Hydrogen at the focus of a hard spheroid

Let r₁ and r₂ be the distances from z = −0.25 and z = 0.25 on the axis. An electron is kept to r₁ + r₂ < 2.5, with ψ = 0 on the boundary and H = −½∇² − 1/r₂, in atomic units. Enclose E, the lowest level with L_z = 0, in the 3D continuum.

Bounds are rounded outwards (lower ones down, upper ones up), as are the least and greatest ratios before they are added. Gaps come from the printed numbers.

Removing the wall gives E ≥ −1/2. The ball of radius 1 about the nucleus fits inside, so a local-energy bound in it gives E ≤ 2.374. The ball of radius 1.5 contains the cavity, so a local-energy bound in it gives E ≥ 0.4370.

With ξ, η = (r₁ ± r₂)/0.5 and ψ = f(ξ)g(η), 2r₁r₂(H − ε)ψ/ψ = α(ξ) + β(η), where
  αf = (1 − ξ²)f″ − 2ξf′ − (0.125εξ² + ½ξ)f,
  βg = (η² − 1)g″ + 2ηg′ + (0.125εη² − ½η)g.
For positive f and g that vanish at the wall, min α + min β ≥ 0 proves E ≥ ε, and max α + max β ≤ 0 proves E ≤ ε, since (H − ε)ψ/ψ then has one sign (Barta). Put ξ = 1 + 4t in f and η = 1 − 2t in g, with derivatives in t from now on. When a quotient's numerator and denominator are expanded in t^j(1 − t)^(n − j), it is a weighted mean of the ratios of their coefficients.

At ε = 1.17:
  αf = −(½t + t²)f″ − (0.5 + 2t)f′ − (0.64625 + 3.17t + 2.34t²)f, and a finite α needs f″(1) = −(5/3)f′(1),
  f = (1 − t)(31 − 9t − 6t² + 2t³) = 31 − 40t + 3t² + 8t³ − 2t⁴,
  α = (−0.03375 + 1.54625t − 0.1325t² − 1.2125t³ + 7.7t⁴ − 4.68t⁵)/(31 − 9t − 6t² + 2t³),
  with ratios −0.03375/31 ≈ −0.00109, 1.3775/146 ≈ 0.00943, 5.715/268 ≈ 0.02132, 7.33/240 ≈ 0.03054, 10.89375/105 ≈ 0.10375, 3.1875/18 ≈ 0.17708.
  βg = −(t − t²)g″ − (1 − 2t)g′ − (0.35375 − 0.415t − 0.585t²)g,
  g = 44 − 16t − 2t² + t³,
  β = (0.435 − 0.08t − 1.1925t² + 1.45625t³ − 0.755t⁴ + 0.585t⁵)/(44 − 16t − 2t² + t³),
  with ratios 0.435/44 ≈ 0.00989, 2.095/204 ≈ 0.01027, 2.8375/374 ≈ 0.00759, 1.74875/339 ≈ 0.00516, 0.435/152 ≈ 0.00286, 0.44875/27 ≈ 0.01662.
Since −0.0011 + 0.0028 > 0, E ≥ 1.17.

At ε = 1.27:
  αf = −(0.5t + t²)f″ − (0.5 + 2t)f′ − (0.65875 + 3.27t + 2.54t²)f,
  f = (1 − t)(41 − 11t − 9t² + 3t³) = 41 − 52t + 2t² + 12t³ − 3t⁴,
  α = (−1.00875 − 0.82375t − 2.24125t² − 4.60625t³ + 13.05t⁴ − 7.62t⁵)/(41 − 11t − 9t² + 3t³),
  with ratios −1.00875/41 ≈ −0.0246, −5.8675/194 ≈ −0.0302, −15.62375/357 ≈ −0.0438, −26.36/320 ≈ −0.0824, −11.225/140 ≈ −0.0802, −3.25/24 ≈ −0.1354.
  βg = −(t − t²)g″ − (1 − 2t)g′ − (0.34125 − 0.365t − 0.635t²)g,
  g = 36 − 13t − 2t² + t³,
  β = (0.715 − 0.42375t − 2.2025t² + 2.67375t³ − 0.905t⁴ + 0.635t⁵)/(36 − 13t − 2t² + t³),
  with ratios 0.715/36 ≈ 0.0199, 3.15125/167 ≈ 0.0189, 3.2525/306 ≈ 0.0106, 0.67375/277 ≈ 0.0024, −0.285/124 ≈ −0.0023, 0.4925/22 ≈ 0.0224.
Since −0.024 + 0.023 < 0, E ≤ 1.27.

Polynomials fitted to flatten α and β do better, and are checked exactly. Numerical solutions guide the fits and each ε. The ranges are taken at ε ≈ E, and gaps are relative to the rise 1.72 above the free level. Degree 2 gave no enclosure.
degree | range of α | range of β | lower | upper | relative gap | seconds
3 | 0.34 | 2.7e-4 | 0.8 | 2.1 | 0.76 | 0.2
4 | 0.0046 | 6.1e-5 | 1.212 | 1.224 | 0.0070 | 0.2
6 | 4.4e-5 | 7.2e-8 | 1.217628 | 1.217727 | 5.8e-5 | 0.1
8 | 1.8e-7 | 4.5e-11 | 1.21767670 | 1.21767710 | 2.3e-7 | 0.2
α and β approach the separation constants −0.01067 and 0.01067 (uncertified).

Varying the wall's ξ:
wall's ξ | lower | upper
3.8 | 3.17945 | 3.17946
5 | 1.21767 | 1.21768
6.6 | 0.24682 | 0.24683
8.2 | −0.13719 | −0.13718